Raising a lower bound with T1 and T2 operators, a few at a time: 5 electrons in 5 orbitals of the radical [SiH3][As][SiH3] with its As–Si3 bond stretched to 3.25 Å

The radical AsH₆Si₂ (SMILES [SiH3][As][SiH3], with its heavy atoms numbered from the left), with its As–Si3 bond stretched from 2.31 to 3.25 Å. Bond lengths in Å: Si3–H8 1.47. We keep 5 electrons in 5 localized ROHF/def2-SVP orbitals of the doublet, and freeze the other 62. Filled in the mean field: 1 = σ(Si3–H8), 2 = σ(As–Si3). Half filled: 3 = p(As). Empty: 4 = σ*(As–Si3), 5 = σ*(Si3–H8).

Let a_p and b_p remove an up and a down electron from orbital p, and E_pq = a_p†a_q + b_p†b_q. Then H = Σ h_pq E_pq + ½ Σ (pq|rs) (E_pq E_rs − δ_qr E_ps) is defined by these rounded integrals, with h_pq = h_qp and (pq|rs) = (qp|rs) = (rs|pq). Any others are set to zero. That can drop small repulsion integrals, apart from their mean field, which we add to h. With that and the rounding, this H is only a model of the active space. Energies are in millihartree.
h11 = −1728, h22 = −1401, h33 = −1147, h44 = −1212, h55 = −1074, h12 = −58, h13 = 1, h14 = 25, h15 = 22, h23 = −9, h24 = 72, h25 = −50, h35 = −11, h45 = 68
(11|11) = 588, (11|22) = 220, (11|33) = 135, (11|44) = 243, (11|55) = 488, (22|22) = 346, (22|33) = 269, (22|44) = 311, (22|55) = 235, (33|33) = 378, (33|44) = 255, (33|55) = 143, (44|44) = 307, (44|55) = 253, (55|55) = 455
(12|12) = 7, (14|14) = 14, (15|15) = 112, (23|23) = 13, (24|24) = 92, (25|25) = 13, (34|34) = 11, (45|45) = 16
(11|12) = 2, (11|13) = −9, (11|14) = 19, (11|15) = −82, (11|23) = 5, (11|24) = −74, (11|25) = 33, (11|35) = 9, (11|45) = −19, (22|12) = 11, (22|13) = 2, (22|14) = −20, (22|15) = 28, (22|24) = −3, (22|45) = −7, (33|13) = 3, (33|14) = −14, (33|15) = 10, (33|24) = 77, (33|25) = −5, (33|35) = −10, (33|45) = −6, (44|12) = 8, (44|14) = −13, (44|15) = 30, (44|24) = −11, (44|45) = −3, (55|12) = 3, (55|13) = −6, (55|14) = 13, (55|15) = −64, (55|23) = 2, (55|24) = −77, (55|25) = 22, (55|35) = 9, (55|45) = −9
(12|14) = −8, (12|15) = 12, (12|24) = −10, (12|25) = 5, (12|45) = −6, (13|15) = 3, (14|15) = −13, (14|25) = −5, (14|45) = 9, (15|24) = −14, (15|25) = −6, (15|35) = −2, (15|45) = 7, (23|25) = 3, (23|34) = 11, (23|45) = −3, (24|25) = −6, (24|35) = −6, (25|45) = −12

E₀ is the lowest energy of this finite-basis H for N↑ = 3 up and N↓ = 2 down electrons. Write u_p = a_p†a_p and d_p = b_p†b_p for the occupations. ⟨H⟩ is linear in the moments, the expectation values of normal-ordered products, which make up the reduced density matrices (RDMs). As H is real, we can take the state to be real, so that a product and its adjoint have the same moment. Minimizing ⟨H⟩ over all values of the moments that meet a chosen set of necessary conditions is a semidefinite program, and gives a lower bound (the variational 2-RDM method, or bootstrap).

The N-representability conditions that we impose are:
- Sum rules: ⟨(N↑ − 3)X⟩ = ⟨(N↓ − 2)X⟩ = 0, where X is 1, a_p†a_q or b_p†b_q.
- The square O†O has ⟨O†O⟩ ≥ 0 for every real combination O of the operators in a chosen basis, so that their moment matrix ⟨A†B⟩ is positive semidefinite. It has a block for each way of changing N↑ and N↓: a†a (with b†b and 1), a†b, b†a, aa, ba, bb, a†a†, a†b†, b†b†, a, b, a† and b†. Complete blocks give the P (pair), Q (hole pair) and G (particle–hole) conditions.

For a cubic operator O, the three-body terms cancel in the anticommutator {O†, O} = O†O + OO†, which we take as its square. So ⟨{O†, O}⟩ ≥ 0 is one more condition on the same moments (Erdahl). Cubic operators in the basis get blocks of their own, with entries ⟨{A†, B}⟩. The blocks are a†aa (with b†ba), b†bb (with a†ba), a†bb and b†aa, which if complete give the T2 condition, and aaa, baa, bba and bbb, which give T1.

This H is small enough to diagonalize, so we do that first. To make a trial state, we take the main kets of the exact lowest state, and optimize and round their amplitudes. This trial state, which we don't normalize, gives an upper bound. In its kets, pq creates the singlet pair a_p†b_q† + a_q†b_p†, pp creates a_p†b_p†, and a lone p creates a_p†.
ψ = 1000|11 22 3⟩ − 231|11 44 3⟩ + 104|11 34 2⟩ − 91|22 55 3⟩ + 43|11 24 3⟩ + 21|44 55 3⟩ + 17|11 45 3⟩ − 16|12 44 3⟩ + 16|22 45 3⟩ − 11|22 44 3⟩ − 10|22 34 1⟩ − 9|12 55 3⟩ − 9|34 55 2⟩ − 8|11 55 3⟩ − 8|12 45 3⟩ − 7|11 35 2⟩ + 6|11 33 2⟩ + 6|25 44 3⟩ + 5|11 24 5⟩ + 4|11 33 5⟩ − 4|14 22 3⟩ − 4|14 55 3⟩ + 4|22 33 5⟩ − 4|24 55 3⟩ + 3|15 24 3⟩ − 3|22 33 1⟩ + 3|22 34 5⟩ + 2|11 44 5⟩ − 2|11 45 2⟩ − 2|22 55 1⟩ + 2|23 44 5⟩ + 2|33 44 1⟩ + |14 23 5⟩ − |23 55 1⟩
Its energy is U ≈ −4844.657, and its correlation energy, counted from its first ket, is 35. The orbitals hold 1.98, 1.88, 1.00, 0.12 and 0.02 electrons. By the gap we mean U minus the lower bound, and by a gain or loss a rise or fall of the lower bound. We also use E₀ to judge our progress and decide when to stop.

We start with every linear and quadratic operator in the basis. The bound is then −4845.339.

At each step we look for single operators or small groups that would rule out the current minimizer, and shortlist them, mainly by cheap estimates that use ψ. We try each candidate by solving again, and keep the one that raises the bound most per operator. Those that we show or work through are picked afterwards: the winner, and a sample that favours large gains and violations. Choices are made before rounding, and ties or very near ties are broken arbitrarily. Gains, losses and computed bounds follow from the rounded gaps, so a very small gain or loss shows as zero. Moments, matrix entries, weights and other diagnostics are each rounded from unrounded values, so they can disagree in the last digits, or show as zero when small. Numbers are computed in floating point unless they are called proved. Proved bounds are rounded outwards, and the windows between them come from the printed numbers, as do percentages. By the minimizer we mean the optimal moments, taken near their analytic centre if they aren't unique.

The dual solution is a certificate: it writes ⟨H⟩ as the bound plus nonnegative terms, such as weighted squares. A term's slack is its value in ψ, so the slacks add up to the gap and show where the bound, or ψ, falls short. In a tight certificate, an operator's square can therefore have a large weight only if the operator nearly annihilates ψ. A certificate's split into squares isn't unique, so squares that we quote in different places can come from different splits.

Step 1. The gap is 0.682. We try 17 candidates, and show 6.
Slack in each block or other part of the certificate, leaving out any that rounds to zero: a†a 0.34, a†b 0.12, b†a 0.04, ba 0.06, bb 0.02, a†a† 0.03, a†b† 0.07.
The off-diagonal moments that lower the minimizer's energy most, relative to ψ, are ⟨a1†b1†b5a5⟩ = −0.0917 (−0.0899 in ψ; coefficient 224 in ⟨H⟩, counting every term with this moment), ⟨a1†b1†b4a4⟩ = −0.021 (−0.010 in ψ; coefficient 28 in ⟨H⟩) and ⟨a2†b2†b5a5⟩ = −0.018 (−0.008 in ψ; coefficient 26 in ⟨H⟩).
Gains from some candidates: a3†b4b3, a4†b4b2 and a5†b5b4 → 0.012; a5†b5b4 → 0.000; b5a4a1, b2a5a1, b4a5a1, b4a4a2 and b5a5a2 → 0.126; b5b1a1, b4b2a1, b4b1a2, b5b2a2 and b4b1a4 → 0.080; b5b4a1 → 0.001; b5b1a4 and b2b1a5 → 0.008.
A larger group can help where its members can't. So when progress is slow, we may also add many of a block's operators at once, and repeatedly drop those that the certificate needs least. Of the groups along the way that are small enough for one step (never over 14) and keep over 15% of the gain that the pruning starts with, we take the one that gains most per operator. Blocks that are hardly violated or lack fewer than four operators are left out. A dash means that the operators added gain too little to be worth pruning, or that pruning left no such group. In blocks a†aa and b†bb the pruning starts from only 64 of the missing operators.
block | lowest eigenvalue if complete | missing operators | gain from all | group left by pruning | its gain | per operator
a†aa | −0.0031 | 175 | 0.661 | u2a1, u3a1, u4a1, d1a1, b1†b2a2, b1†b4a4, d5a1, b5†b4a2, b5†b4a4, b5†b2a5 | 0.047 | 0.0047
b†bb | −0.0032 | 175 | 0.660 | u1b1, a1†b2a2, a1†b1a4, a1†b4a4, u2b1, u4b1, d2b1, d4b1, d5b1, b5†b4b2 | 0.083 | 0.0083
a†bb | −0.0019 | 50 | 0.379 | a1†b5b1, a1†b5b4, a2†b5b4, a3†b4b3, a4†b5b1, a4†b4b2, a4†b5b4, a5†b4b1, a5†b5b1, a5†b5b2, a5†b5b3, a5†b5b4 | 0.166 | 0.014
b†aa | −0.0020 | 50 | 0.393 | b1†a4a1, b1†a5a2, b2†a5a1, b2†a4a2, b3†a3a2, b5†a2a1 | 0.105 | 0.018
baa | −0.0022 | 50 | 0.575 | b2a2a1, b1a4a1, b4a4a1, b5a4a1, b1a5a1, b2a5a1, b4a5a1, b5a5a1, b2a5a2, b4a5a2, b5a5a2, b1a5a4, b4a5a4, b5a5a4 | 0.319 | 0.023
bba | −0.0021 | 50 | 0.555 | b4b1a1, b5b1a1, b5b2a1, b5b1a2, b4b2a2, b5b2a2, b5b1a4, b2b1a5, b5b1a5, b5b4a5 | 0.273 | 0.027
We keep b4b1a1, b5b1a1, b5b2a1, b5b1a2, b4b2a2, b5b2a2, b5b1a4, b2b1a5, b5b1a5 and b5b4a5.

In tables, O combines the new operators, and perhaps some already in the basis, so that its square has a negative average at the minimizer.

Step 2, showing only what we keep:
step | gap | add | O | ⟨{O†, O}⟩ | in ψ | gain
2 | 0.409 | b2b1a2, b4b1a4 | b5b1a4 + 0.6 b5b1a5 − 0.3 b4b1a4 − 0.08 b2b1a2 | −0.00062 | 0.00024 | 0.046

Step 3. The gap is 0.363. We try 30 candidates, and show 7.
Off the diagonal, the energy is lowered most by ⟨d1a1†a5⟩ = 0.0008 (−0.0002 in ψ; coefficient −164 in ⟨H⟩), ⟨a1†b2†b4a5⟩ = 0.015 (0.010 in ψ; coefficient −28 in ⟨H⟩), ⟨a1†b1†b4a4⟩ = −0.014 (−0.010 in ψ; coefficient 28 in ⟨H⟩) and ⟨a1†b1†b5a5⟩ = −0.0904 (−0.0899 in ψ; coefficient 224 in ⟨H⟩).
Gains from some candidates: a5†b5b4 → 0.000; b4b2a1 → 0.009; b5b4a1 → 0.015; b5b1a3 → 0.002; b2b1a4 → 0.002; b4b2a4 → 0.014; b5b2a5 → 0.009.
We again add many operators at once and prune them. In blocks a†aa and b†bb the pruning starts from only 64 of the missing operators.
block | lowest eigenvalue if complete | missing operators | gain from all | group left by pruning | its gain | per operator
a†aa | −0.0017 | 175 | 0.342 | – | – | –
b†bb | −0.0019 | 175 | 0.341 | – | – | –
a†bb | −0.00088 | 50 | 0.120 | a1†b5b4, a2†b4b3, a2†b5b4, a3†b4b3, a3†b5b4, a4†b5b1, a4†b4b2, a4†b4b3, a5†b4b1, a5†b5b1, a5†b5b2, a5†b5b3, a5†b5b4 | 0.019 | 0.0015
b†aa | −0.0011 | 50 | 0.179 | b1†a4a1, b1†a5a2, b2†a5a1, b2†a4a2, b3†a3a2, b4†a5a1, b5†a2a1 | 0.045 | 0.0064
baa | −0.0013 | 50 | 0.288 | b2a2a1, b1a4a1, b4a4a1, b5a4a1, b1a5a1, b2a5a1, b4a5a1, b5a5a1, b4a4a2, b2a5a2, b5a5a2, b1a5a4, b5a5a4 | 0.108 | 0.0083
bba | −0.0012 | 38 | 0.236 | b5b4a1, b4b1a5, b5b2a5 | 0.048 | 0.016
We keep b5b4a1, b4b1a5 and b5b2a5.

Steps 4 to 7, showing only what we keep:
step | gap | add | O | ⟨{O†, O}⟩ | in ψ | gain
4 | 0.315 | b4b2a4 | b4b1a5 + 0.9 b4b2a4 − 0.9 b5b1a5 − 0.15 b5b2a5 + 0.06 b4b1a4 | −0.00034 | 0.00028 | 0.016
5 | 0.299 | b2b1a3 | b4b1a5 + 0.4 b5b1a4 − 0.26 b4b1a4 − 0.08 b2b1a2 − 0.07 b5b2a5 − 0.015 b2b1a3 | −0.00013 | 0.00026 | 0.012
6 | 0.287 | b4b2a5 | b4b1a5 − 0.2 b4b1a4 + 0.2 b4b2a5 − 0.06 b2b1a2 − 0.06 b5b2a5 − 0.01 b2b1a3 | −0.00020 | 0.00018 | 0.013
7 | 0.274 | b4b1a2 | b4b1a5 + 0.7 b4b1a2 − 0.1 b4b1a4 + 0.1 b4b2a5 − 0.05 b5b2a5 − 0.04 b5b2a2 | −0.00016 | 0.00037 | 0.008

Step 8. The gap is 0.266. We try 48 candidates, and show 5.
Slack by part: a†a 0.127, a†b 0.029, b†a 0.011, ba 0.016, bb 0.003, a†a† 0.022, a†b† 0.022, bba 0.036.
Terms with most slack, taking at most one from each block: the square of u3 + 0.87 u2 + 0.87 u4 − 2.37 + … with weight 215 has 0.06; the square of a2†a4† + 0.08 a1†a4† − 0.08 a2†a5† + 0.06 a3†a5† + … with weight 131 has 0.017.
Gains from some candidates: b4a4a1, b5a5a1 and b5a4a2 → 0.000; b5b4a2 → 0.005; b4b1a3 → 0.006; b5b1a3 → 0.002; b5b2a4 → 0.006.
We again add many operators at once and prune them. In blocks a†aa and b†bb the pruning starts from only 64 of the missing operators.
block | lowest eigenvalue if complete | missing operators | gain from all | group left by pruning | its gain | per operator
a†aa | −0.0012 | 175 | 0.245 | – | – | –
b†bb | −0.0012 | 175 | 0.244 | – | – | –
a†bb | −0.00062 | 50 | 0.067 | – | – | –
b†aa | −0.00073 | 50 | 0.113 | b1†a4a1, b1†a5a1, b1†a5a2, b2†a5a1, b2†a4a2, b2†a5a4, b3†a4a1, b3†a5a1, b3†a3a2, b4†a4a1, b4†a5a1, b5†a4a1, b5†a5a1 | 0.025 | 0.0019
baa | −0.00085 | 50 | 0.199 | b2a2a1, b1a4a1, b4a4a1, b5a4a1, b1a5a1, b4a5a1, b5a5a1, b4a4a2, b5a4a2, b4a5a2, b5a5a2, b1a5a4, b2a5a4, b5a5a4 | 0.056 | 0.0040
bba | −0.00078 | 31 | 0.139 | b4b2a1, b5b4a2, b4b1a3, b2b1a4, b5b2a4, b5b4a4 | 0.050 | 0.0083
We keep b4b2a1, b5b4a2, b4b1a3, b2b1a4, b5b2a4 and b5b4a4.

Steps 9 and 10, showing only what we keep:
step | gap | add | O | ⟨{O†, O}⟩ | in ψ | gain
9 | 0.216 | b4b3a1 | b5b4a1 − 0.2 b4b2a1 − 0.1 b4b3a1 + 0.1 b5b4a2 | −0.000052 | 0.000060 | 0.007
10 | 0.209 | b2b1a1 | b5b2a4 − 0.5 b5b1a4 − 0.1 b4b1a4 − 0.064 b5b4a4 − 0.06 b5b2a5 + 0.03 b2b1a1 | −0.000058 | 0.00018 | 0.007

If a square averages to −v at the minimizer, forcing it up to zero should raise the bound by about kv²/2, where k is its stiffness. A new operator often gains more than that, since it allows other squares too. One extra solve gives the stiffness of every square: 1/k = gᵀ(∇²Φ)⁻¹g, where g is the gradient of that average with respect to the independent moments, and Φ = −μ Σ log det is the interior-point solver's barrier, summed over the blocks and scalar inequalities, at the central path's point with μ = gap/200.

Step 11. The gap is 0.202. We try 28 candidates, and show 10.
(a) The minimizer has ⟨u2u5⟩ = 0.0079 (0.0082 in ψ) and ⟨u5d2⟩ = 0.0075 (0.0080 in ψ). For A = b1a5a2 and B = b2a5a1,
⟨{A†, A}⟩ = 1 − ⟨u2⟩ − ⟨u5⟩ − ⟨d1⟩ + ⟨u2u5⟩ + ⟨u2d1⟩ + ⟨u5d1⟩ = 0.00026
⟨{A†, B}⟩ = ⟨a1†b2†b1a2⟩ = 0.00046, ⟨{B†, B}⟩ = 1 − ⟨u1⟩ − ⟨u5⟩ − ⟨d2⟩ + ⟨u1u5⟩ + ⟨u1d2⟩ + ⟨u5d2⟩ = 0.00045
So O = A − 0.8B has ⟨{O†, O}⟩ = −0.00019, against 0.00020 in ψ.
Adding b2a5a1 and b1a5a2 would give the enlarged matrix the lowest eigenvalue −0.00011, whose eigenvector's square has stiffness 53000, which suggests a gain of less than 0.001. They gain 0.000.
(b) The minimizer has ⟨u5d2⟩ = 0.0075 (0.0080 in ψ). For A = b2b1a5, B = b3b1a4, C = b4b1a3 and D = b2b1a3,
⟨{A†, A}⟩ = 1 − ⟨u5⟩ − ⟨d1⟩ − ⟨d2⟩ + ⟨u5d1⟩ + ⟨u5d2⟩ + ⟨d1d2⟩ = 0.000113
⟨{A†, B}⟩ = ⟨a4†b3†b2a5⟩ = 0.00088, ⟨{B†, B}⟩ = 1 − ⟨u4⟩ − ⟨d1⟩ − ⟨d3⟩ + ⟨u4d1⟩ + ⟨u4d3⟩ + ⟨d1d3⟩ = 0.0173
⟨{A†, C}⟩ = ⟨a3†b4†b2a5⟩ = −0.00171, ⟨{B†, C}⟩ = ⟨a3†b4†b3a4⟩ = 0.0058, ⟨{C†, C}⟩ = 1 − ⟨u3⟩ − ⟨d1⟩ − ⟨d4⟩ + ⟨u3d1⟩ + ⟨u3d4⟩ + ⟨d1d4⟩ = 0.054
⟨{A†, D}⟩ = −⟨a3†a5⟩ + ⟨d1a3†a5⟩ + ⟨d2a3†a5⟩ = 0.0008, ⟨{B†, D}⟩ = ⟨a3†b2†b3a4⟩ = −0.098, ⟨{C†, D}⟩ = −⟨b2†b4⟩ + ⟨u3b2†b4⟩ + ⟨d1b2†b4⟩ = −0.065, ⟨{D†, D}⟩ = 1 − ⟨u3⟩ − ⟨d1⟩ − ⟨d2⟩ + ⟨u3d1⟩ + ⟨u3d2⟩ + ⟨d1d2⟩ = 0.93
So O = A − 0.1B + 0.03C − 0.01D has ⟨{O†, O}⟩ = −0.000059, against 0.00014 in ψ.
Adding b3b1a4 would give eigenvalue −0.00024 and stiffness 94000, so we expect 0.003. It gains 0.007.
Gains from other candidates: b3b1a2 → 0.005; b3b1a3 → 0.002; b5b1a3 → 0.001; b5b3a3 → 0.001; b5b4a3 → 0.002; b3b1a4 and b3b1a5 → 0.012; b3b1a5 → 0.004; b4b3a5 → 0.006.
We keep b3b1a4, which takes three electrons from σ(Si3–H8), p(As) and σ*(As–Si3). Since b3b1a4 takes an electron from the nearly empty σ*(As–Si3), and its adjoint puts an electron into the nearly full σ(Si3–H8), both nearly annihilate ψ, and its square averages to only 0.018 there.

Step 12. The gap is 0.195. We try 28 candidates, and show 6.
Slack by part: a†a 0.072, a†b 0.024, b†a 0.005, ba 0.019, bb 0.003, a†a† 0.015, a†b† 0.013, bba 0.044.
Terms with most slack: the square of u3 + 0.97 u2 + 0.92 u4 − 2.51 + … with weight 118 has 0.041; the square of b4b1a2 + 0.76 b5b1a1 + 0.72 b5b1a4 + 0.7 b4b1a5 + … with weight 33 has 0.013.
The minimizer has ⟨u2u5⟩ = 0.0077 (0.0082 in ψ) and ⟨u5d2⟩ = 0.0074 (0.0080 in ψ). For A = b1a5a2 and B = b2a5a1,
⟨{A†, A}⟩ = 1 − ⟨u2⟩ − ⟨u5⟩ − ⟨d1⟩ + ⟨u2u5⟩ + ⟨u2d1⟩ + ⟨u5d1⟩ = 0.00013
⟨{A†, B}⟩ = ⟨a1†b2†b1a2⟩ = 0.00046, ⟨{B†, B}⟩ = 1 − ⟨u1⟩ − ⟨u5⟩ − ⟨d2⟩ + ⟨u1u5⟩ + ⟨u1d2⟩ + ⟨u5d2⟩ = 0.00044
So O = A − 0.7B has ⟨{O†, O}⟩ = −0.00030, against 0.00022 in ψ.
Adding b2a5a1 and b1a5a2 would give eigenvalue −0.00021 and stiffness 44000, so we expect 0.001. They gain 0.001.
Other candidates:
add | lowest eigenvector of the enlarged matrix | eigenvalue −v | eigenvector's square in ψ | k | kv²/2 | gain
b2a5a1, b1a5a2, b1a5a3 | 0.8 b1a5a2 − 0.6 b2a5a1 + 0.2 b1a5a3 | −0.00024 | 0.00014 | 41000 | 0.001 | 0.001
b3b1a2 | 0.5 b3b1a2 + 0.4 b2b1a5 + 0.3 b5b2a4 + 0.3 b4b2a4 + … | −0.00021 | 0.00017 | 63000 | 0.001 | 0.003
b5b3a4 | 0.8 b5b2a4 − 0.5 b5b1a4 − 0.1 b5b1a5 − 0.014 b5b3a4 + … | −0.00016 | 0.00012 | 210000 | 0.003 | 0.005
b3b1a5 | 0.5 b3b1a5 − 0.5 b4b1a2 − 0.4 b4b1a5 − 0.3 b2b1a4 + … | −0.00038 | 0.00020 | 32000 | 0.002 | 0.005
b4b3a5 | 0.7 b4b2a2 + 0.6 b4b1a5 + 0.2 b2b1a5 + 0.01 b4b3a5 + … | −0.000084 | 0.000058 | 990000 | 0.003 | 0.007
We keep b4b3a5, which takes three electrons from p(As), σ*(As–Si3) and σ*(Si3–H8).

Step 13. The gap is 0.188. We try 45 candidates, and show 10.
The minimizer has ⟨u5d3⟩ = 0.0008 (0.0002 in ψ). For A = a5†b5b4, B = a5†b5b3 and C = a4†b4b3,
⟨{A†, A}⟩ = ⟨u5⟩ − ⟨u5d4⟩ − ⟨u5d5⟩ + ⟨d4d5⟩ = 0.000078
⟨{A†, B}⟩ = −⟨u5b3†b4⟩ + ⟨d5b3†b4⟩ = −0.000220, ⟨{B†, B}⟩ = ⟨u5⟩ − ⟨u5d3⟩ − ⟨u5d5⟩ + ⟨d3d5⟩ = 0.00061
⟨{A†, C}⟩ = ⟨a4†b5†b3a5⟩ = −0.00013, ⟨{B†, C}⟩ = −⟨a4†b5†b4a5⟩ = −0.00059, ⟨{C†, C}⟩ = ⟨u4⟩ − ⟨u4d3⟩ − ⟨u4d4⟩ + ⟨d3d4⟩ = 0.0025
So O = A + 0.5B + 0.2C has ⟨{O†, O}⟩ = −0.000060, against 0.00033 in ψ.
Adding a4†b4b3, a5†b5b3 and a5†b5b4 would give eigenvalue −0.000050 and stiffness 31000, so we expect less than 0.001. They gain 0.000.
Other candidates:
add | eigenvector | −v | in ψ | k | kv²/2 | gain
a3†b4b2, a5†b5b3, a5†b5b4 | 0.9 a5†b5b4 + 0.3 a5†b5b3 − 0.1 a3†b4b2 | −0.000017 | 0.00025 | 44000 | <0.001 | 0.000
b1†a4a1, b1†a5a2, b2†a5a1 | 0.8 b1†a4a1 − 0.6 b2†a5a1 − 0.09 b1†a5a2 | −0.00010 | 0.00012 | 48000 | <0.001 | 0.000
b3a3a1, b5a3a1 | 0.9 b3a3a1 − 0.5 b5a3a1 | −0.000036 | 0.00019 | 20000 | <0.001 | 0.000
b5a4a1, b4a5a1 | 0.8 b5a4a1 − 0.6 b4a5a1 | −0.00012 | 0.000083 | 42000 | <0.001 | 0.000
b2a5a1, b1a5a2 | 0.8 b1a5a2 − 0.6 b2a5a1 | −0.00020 | 0.00014 | 42000 | 0.001 | 0.000
b3b1a2 | 0.5 b3b1a2 + 0.4 b2b1a5 + 0.3 b4b1a5 + 0.3 b4b2a4 + … | −0.00026 | 0.00021 | 54000 | 0.002 | 0.004
b5b3a4 | 0.9 b5b2a4 − 0.3 b5b1a4 − 0.1 b5b1a1 − 0.014 b5b3a4 + … | −0.00015 | 0.00012 | 230000 | 0.003 | 0.005
b3b1a5 | 0.6 b3b1a5 − 0.5 b4b1a2 − 0.4 b4b1a5 − 0.4 b2b1a4 + … | −0.00039 | 0.00019 | 29000 | 0.002 | 0.004
b5b3a5 | 0.7 b5b1a1 + 0.5 b5b1a5 + 0.3 b5b1a4 + 0.007 b5b3a5 + … | −0.000040 | 0.000032 | 2900000 | 0.002 | 0.004
We keep b5b3a4, which takes three electrons from p(As), σ*(As–Si3) and σ*(Si3–H8).

Step 14. The gap is 0.183. We try 44 candidates, and show 8.
The minimizer has ⟨u1u4⟩ = 0.0613 (0.0618 in ψ). For A = b1†a4a1, B = b2†a5a1 and C = b1†a5a2,
⟨{A†, A}⟩ = ⟨d1⟩ + ⟨u1u4⟩ − ⟨u1d1⟩ − ⟨u4d1⟩ = 0.00038
⟨{A†, B}⟩ = −⟨a4†b2†b1a5⟩ = 0.00023, ⟨{B†, B}⟩ = ⟨d2⟩ + ⟨u1u5⟩ − ⟨u1d2⟩ − ⟨u5d2⟩ = 0.00076
⟨{A†, C}⟩ = ⟨a1†a4†a5a2⟩ = 0.0034, ⟨{B†, C}⟩ = −⟨a1†b1†b2a2⟩ = −0.0038, ⟨{C†, C}⟩ = ⟨d1⟩ + ⟨u2u5⟩ − ⟨u2d1⟩ − ⟨u5d1⟩ = 0.059
So O = A − 0.7B − 0.1C has ⟨{O†, O}⟩ = −0.00019, against 0.00019 in ψ.
Adding b1†a4a1, b1†a5a2 and b2†a5a1 would give eigenvalue −0.00012 and stiffness 39000, so we expect less than 0.001. They gain 0.000.
Other candidates:
add | eigenvector | −v | in ψ | k | kv²/2 | gain
b2a5a1, b1a5a2 | 0.8 b1a5a2 − 0.6 b2a5a1 | −0.00024 | 0.00015 | 40000 | 0.001 | 0.001
b4a4a2, b1a5a2, b4a5a2 | 0.9 b1a5a2 + 0.3 b4a5a2 − 0.3 b4a4a2 | −0.00011 | 0.00039 | 21000 | <0.001 | 0.000
b3b1a2 | 0.6 b3b1a2 + 0.4 b2b1a5 + 0.3 b4b2a4 + 0.3 b4b1a5 + … | −0.00028 | 0.00022 | 40000 | 0.002 | 0.002
b5b3a3 | 0.6 b5b2a1 − 0.5 b5b3a3 + 0.4 b5b2a4 + 0.2 b5b4a1 + … | −0.000042 | 0.000041 | 120000 | <0.001 | 0.001
b3b1a5 | 0.5 b3b1a5 − 0.5 b4b1a2 − 0.4 b2b1a4 − 0.3 b4b1a5 + … | −0.00035 | 0.00019 | 32000 | 0.002 | 0.004
b3b2a5 | 0.9 b2b1a5 + 0.3 b2b1a4 + 0.3 b4b2a4 − 0.04 b3b2a5 + … | −0.000060 | 0.000049 | 840000 | 0.002 | 0.004
b5b3a5 | 0.7 b5b1a1 + 0.4 b5b1a5 + 0.3 b5b1a4 + 0.006 b5b3a5 + … | −0.000035 | 0.000028 | 3800000 | 0.002 | 0.005
We keep b5b3a5, which takes three electrons from p(As) and σ*(Si3–H8).

Step 15. The gap is 0.178. We try 43 candidates, and show 4.
Gains from some candidates: a4†b5b4 and a5†b5b4 → 0.000; b1a5a2 and b2a5a4 → 0.000; b3b1a2 → 0.002; b3b2a5 → 0.004.
We again add many operators at once and prune them. In blocks a†aa and b†bb the pruning starts from only 64 of the missing operators.
block | lowest eigenvalue if complete | missing operators | gain from all | group left by pruning | its gain | per operator
a†aa | −0.0010 | 175 | 0.157 | – | – | –
b†bb | −0.0012 | 175 | 0.156 | – | – | –
a†bb | −0.00039 | 50 | 0.034 | a1†b3b1, a1†b4b3, a1†b5b3, a2†b3b2, a2†b4b3, a2†b5b3, a4†b3b2, a5†b3b1, a5†b3b2 | 0.008 | 0.0009
b†aa | −0.00066 | 50 | 0.069 | b1†a4a1, b1†a5a2, b2†a5a1, b2†a4a2, b3†a3a2, b4†a3a1, b4†a5a1, b5†a5a1 | 0.011 | 0.0014
baa | −0.00093 | 50 | 0.118 | b1a4a1, b4a4a1, b1a5a1, b2a5a1, b4a5a1, b5a5a1, b4a4a2, b2a5a2, b5a5a2, b5a5a4 | 0.032 | 0.0032
bba | −0.00057 | 19 | 0.051 | b3b2a2, b5b3a2, b3b2a3, b4b3a3, b5b4a3, b4b3a4 | 0.020 | 0.0033
We keep b3b2a5, which takes three electrons from σ(As–Si3), p(As) and σ*(Si3–H8).

Step 16. The gap is 0.174. We try 24 candidates, and show 7.
The minimizer has ⟨u2u5⟩ = 0.0076 (0.0082 in ψ) and ⟨u5d2⟩ = 0.0075 (0.0080 in ψ). For A = b1a5a2 and B = b2a5a1,
⟨{A†, A}⟩ = 1 − ⟨u2⟩ − ⟨u5⟩ − ⟨d1⟩ + ⟨u2u5⟩ + ⟨u2d1⟩ + ⟨u5d1⟩ = 0.00006
⟨{A†, B}⟩ = ⟨a1†b2†b1a2⟩ = 0.00047, ⟨{B†, B}⟩ = 1 − ⟨u1⟩ − ⟨u5⟩ − ⟨d2⟩ + ⟨u1u5⟩ + ⟨u1d2⟩ + ⟨u5d2⟩ = 0.0004
So O = A − 0.7B has ⟨{O†, O}⟩ = −0.00040, against 0.00022 in ψ.
Adding b2a5a1 and b1a5a2 would give eigenvalue −0.00026 and stiffness 38000, so we expect 0.001. They gain 0.001.
Other candidates:
add | eigenvector | −v | in ψ | k | kv²/2 | gain
b5b3a1 | 0.4 b5b1a4 + 0.4 b5b4a1 + 0.4 b5b3a1 + 0.3 b5b2a1 + … | −0.000085 | 0.000079 | 75000 | <0.001 | 0.001
b3b1a2 | 0.6 b3b1a2 + 0.4 b2b1a5 + 0.3 b4b2a2 + 0.3 b4b1a3 + … | −0.00032 | 0.00022 | 37000 | 0.002 | 0.002
b3b1a3 | 0.6 b3b1a3 − 0.4 b4b1a5 − 0.4 b5b1a2 − 0.3 b2b1a4 + … | −0.00010 | 0.000066 | 51000 | <0.001 | 0.001
b5b1a3 | 0.6 b5b4a2 + 0.4 b5b2a4 + 0.4 b5b1a5 + 0.4 b5b1a3 + … | −0.000086 | 0.00010 | 47000 | <0.001 | 0.001
b5b2a3 | 0.7 b5b2a1 + 0.4 b5b2a4 − 0.3 b2b1a5 − 0.04 b5b2a3 + … | −0.000012 | 0.000039 | 2500000 | <0.001 | 0.001
b3b1a5 | 0.6 b3b1a5 − 0.5 b2b1a4 − 0.5 b4b1a2 − 0.2 b5b1a1 + … | −0.00042 | 0.00016 | 34000 | 0.003 | 0.005
We keep b3b1a5, which takes three electrons from σ(Si3–H8), p(As) and σ*(Si3–H8). Since b3b1a5 takes an electron from the nearly empty σ*(Si3–H8), and its adjoint puts an electron into the nearly full σ(Si3–H8), both nearly annihilate ψ, and its square averages to only 0.0008 there. The new certificate has b3b1a5 in the square of b5b2a4 − 0.79 b5b1a1 + 0.76 b5b1a5 + 0.4 b3b1a5 + …, with weight 22, and its cross terms with b3b1a5 supply 13 of the coefficient 18 of ⟨u5b3†b5⟩ in ⟨H⟩.

Step 17. The gap is 0.169. We try 41 candidates, and show 9.
The minimizer has ⟨u1u4⟩ = 0.0614 (0.0618 in ψ). For A = b1†a4a1, B = b2†a5a1 and C = b1†a5a2,
⟨{A†, A}⟩ = ⟨d1⟩ + ⟨u1u4⟩ − ⟨u1d1⟩ − ⟨u4d1⟩ = 0.00032
⟨{A†, B}⟩ = −⟨a4†b2†b1a5⟩ = 0.00024, ⟨{B†, B}⟩ = ⟨d2⟩ + ⟨u1u5⟩ − ⟨u1d2⟩ − ⟨u5d2⟩ = 0.00073
⟨{A†, C}⟩ = ⟨a1†a4†a5a2⟩ = 0.0033, ⟨{B†, C}⟩ = −⟨a1†b1†b2a2⟩ = −0.0038, ⟨{C†, C}⟩ = ⟨d1⟩ + ⟨u2u5⟩ − ⟨u2d1⟩ − ⟨u5d1⟩ = 0.059
So O = A − 0.7B − 0.1C has ⟨{O†, O}⟩ = −0.00026, against 0.00019 in ψ.
Adding b1†a4a1, b1†a5a2 and b2†a5a1 would give eigenvalue −0.00017 and stiffness 36000, so we expect 0.001. They gain 0.000.
Other candidates:
add | eigenvector | −v | in ψ | k | kv²/2 | gain
a4†b5b4, a5†b5b4 | a5†b5b4 + 0.07 a4†b5b4 | −0.000025 | 0.00013 | 320000 | <0.001 | 0.000
b2a5a1, b1a5a2 | 0.8 b1a5a2 − 0.6 b2a5a1 | −0.00023 | 0.00014 | 40000 | 0.001 | 0.001
b3a4a3, b3a5a3 | 0.8 b3a5a3 + 0.6 b3a4a3 | −0.00012 | 0.000041 | 46000 | <0.001 | 0.000
b3b2a1 | 0.8 b5b2a1 − 0.3 b5b4a1 − 0.3 b2b1a5 + 0.3 b3b2a1 + … | −0.000089 | 0.000083 | 240000 | 0.001 | 0.003
b3b1a2 | 0.6 b3b1a2 + 0.4 b2b1a5 + 0.3 b4b2a2 + 0.3 b4b1a2 + … | −0.00034 | 0.00022 | 39000 | 0.002 | 0.003
b5b3a2, b4b3a3, b5b4a3 | 0.7 b5b4a3 + 0.5 b4b3a3 − 0.4 b5b4a2 + 0.3 b5b3a2 + … | −0.00042 | 0.00019 | 26000 | 0.002 | 0.006
b5b3a2, b5b4a3 | 0.6 b5b4a3 − 0.6 b5b4a2 + 0.3 b5b3a2 + 0.2 b5b1a2 + … | −0.00033 | 0.00019 | 25000 | 0.001 | 0.004
b3b2a4 | 0.7 b5b2a4 + 0.6 b4b2a4 + 0.3 b4b2a2 + 0.2 b3b2a4 + … | −0.000089 | 0.00010 | 200000 | 0.001 | 0.003
We keep b3b2a1, which takes three electrons from σ(Si3–H8), σ(As–Si3) and p(As).

Step 18. The gap is 0.166. We try 40 candidates, and show 10.
The minimizer has ⟨u2u5⟩ = 0.0076 (0.0082 in ψ). For A = b1a5a2 and B = b4a5a2,
⟨{A†, A}⟩ = 1 − ⟨u2⟩ − ⟨u5⟩ − ⟨d1⟩ + ⟨u2u5⟩ + ⟨u2d1⟩ + ⟨u5d1⟩ = 0.00006
⟨{A†, B}⟩ = −⟨b1†b4⟩ + ⟨u2b1†b4⟩ + ⟨u5b1†b4⟩ = −0.00057, ⟨{B†, B}⟩ = 1 − ⟨u2⟩ − ⟨u5⟩ − ⟨d4⟩ + ⟨u2u5⟩ + ⟨u2d4⟩ + ⟨u5d4⟩ = 0.0020
So O = A + 0.3B has ⟨{O†, O}⟩ = −0.00010, against 0.00045 in ψ.
Adding b1a5a2 and b4a5a2 would give eigenvalue −0.00010 and stiffness 18000, so we expect less than 0.001. They gain 0.000.
Other candidates:
add | eigenvector | −v | in ψ | k | kv²/2 | gain
a4†b5b4, a5†b5b3, a5†b5b4 | a5†b5b4 − 0.2 a5†b5b3 + 0.08 a4†b5b4 | −0.000055 | 0.00011 | 310000 | <0.001 | 0.001
b1†a4a1, b1†a5a2, b2†a5a1 | 0.8 b1†a4a1 − 0.5 b2†a5a1 − 0.08 b1†a5a2 | −0.00019 | 0.00013 | 34000 | 0.001 | 0.001
b4a4a1, b5a4a1, b4a5a1 | 0.9 b5a4a1 − 0.5 b4a5a1 + 0.021 b4a4a1 | −0.00024 | 0.00012 | 28000 | 0.001 | 0.001
b2a5a1, b1a5a2 | 0.8 b1a5a2 − 0.6 b2a5a1 | −0.00026 | 0.00015 | 38000 | 0.001 | 0.001
b3b1a2 | 0.6 b3b1a2 + 0.4 b4b1a2 + 0.4 b2b1a5 + 0.3 b4b2a2 + … | −0.00042 | 0.00020 | 38000 | 0.003 | 0.005
b3b2a3 | 0.8 b3b2a3 − 0.3 b2b1a4 + 0.3 b4b2a4 + 0.2 b4b2a2 + … | −0.00016 | 0.000063 | 110000 | 0.001 | 0.003
b5b3a3 | 0.6 b5b3a3 − 0.6 b5b1a2 + 0.3 b5b1a4 − 0.3 b5b2a1 + … | −0.000088 | 0.000041 | 97000 | <0.001 | 0.001
b5b4a3 | 0.6 b5b1a2 − 0.5 b5b4a2 − 0.5 b5b1a4 − 0.04 b5b4a3 + … | −0.000017 | 0.000029 | 1900000 | <0.001 | 0.002
b4b3a4 | 0.6 b4b2a4 + 0.5 b4b2a2 + 0.3 b2b1a5 − 0.011 b4b3a4 + … | −0.000044 | 0.000050 | 410000 | <0.001 | 0.002
We keep b3b1a2, which takes three electrons from σ(Si3–H8), σ(As–Si3) and p(As).

Step 19. The gap is 0.161. We try 39 candidates, and show 7.
Gains from some candidates: a4†b5b4, a5†b5b3 and a5†b5b4 → 0.000; b1†a4a1, b1†a5a2 and b2†a5a1 → 0.000; b5a4a1 and b4a5a1 → 0.000; b3b1a3 and b5b1a3 → 0.003; b3b2a3 → 0.003; b4b3a3 → 0.002; b4b3a4 → 0.002.
We again add many operators at once and prune them. In blocks a†aa and b†bb the pruning starts from only 64 of the missing operators.
block | lowest eigenvalue if complete | missing operators | gain from all | group left by pruning | its gain | per operator
a†aa | −0.00073 | 175 | 0.140 | – | – | –
b†bb | −0.0010 | 175 | 0.139 | – | – | –
a†bb | −0.00029 | 50 | 0.029 | a1†b3b1, a1†b4b3, a1†b5b3, a2†b3b2, a2†b4b3, a4†b3b2, a5†b3b1, a5†b3b2 | 0.006 | 0.0008
b†aa | −0.00053 | 50 | 0.064 | – | – | –
baa | −0.00071 | 50 | 0.102 | b1a4a1, b1a5a1, b4a5a1, b5a5a1, b4a4a2, b2a5a2, b5a5a2, b5a5a4 | 0.018 | 0.0023
bba | −0.00034 | 15 | 0.034 | b3b2a2, b3b2a3, b4b3a4 | 0.009 | 0.0030
We keep b3b2a2, b3b2a3 and b4b3a4.

At steps 5, 7 and 9 we also tried adding many operators at once and pruning them, but got no better small group. With 38 operators added, the bound is −4844.809 and the gap is 0.152. We stop here to keep the program small.

To judge what completing one block would gain, we can add up kv²/2 over the negative eigenvectors that it would have at the last minimizer:
block | lowest eigenvalue | Σ kv²/2 | gain
a†aa | −0.00072 | 0.18 | 0.131
b†bb | −0.00090 | 0.14 | 0.131
a†bb | −0.00029 | 0.011 | 0.023
b†aa | −0.00048 | 0.041 | 0.060
aaa | 0 | 0 | 0.000
baa | −0.00067 | 0.048 | 0.095
bba | −0.00031 | 0.008 | 0.025
bbb | 0 | 0 | 0.000
Completing every cubic block would leave a gap of 0.018.

The sum-of-squares certificate for the conditions that we chose, rounded to rational numbers and verified in exact arithmetic, proves E₀ ≥ −4844.809. These are some of its main squares:
weight | operator | slack
148 | a2†b4 − 0.23 a4†b2 + 0.15 a1†b4 − 0.11 a5†b5 + … | 0.006
83 | u3 + 0.9 u2 + 0.83 u4 − 2.35 + … | 0.026
344 | b5b1a1 − 0.22 b5b1a5 − 0.17 b4b2a2 − 0.11 b4b2a4 + … | 0.003
137 | b4b1a5 − 0.48 b5b2a1 − 0.28 b5b4a2 − 0.17 b5b1a2 + … | 0.007
125 | b4b2a2 + 0.6 b5b1a2 − 0.57 b5b1a4 + 0.09 b5b2a2 + … | 0.004
99 | b5b2a1 + 0.33 b5b1a2 − 0.31 b4b1a2 − 0.24 b4b2a1 + … | 0.004
To see why a2†b4 and a4†b2 go together, note that a2†b4|11 44 3⟩ = −a4†b2|11 22 3⟩. These kets have amplitudes −231 and 1000 in ψ, so they cancel in a2†b4 − 0.23 a4†b2. Its square averages to 0.00060 in ψ, against 0.050 for a2†b4 alone.
Note that u3|11 22 3⟩ = |11 22 3⟩. So this ket of ψ is annihilated by u3 − 1. Its square averages to 0.010 in ψ, against 1.0 for u3 alone.

With the trial state, we have proved −4844.809 ≤ E₀ ≤ −4844.656, a window of 0.153, or 0.44% of ψ's correlation energy. Our earlier diagonalization gave E₀ ≈ −4844.674, so the lower bound is off by 0.135 and the upper by 0.018.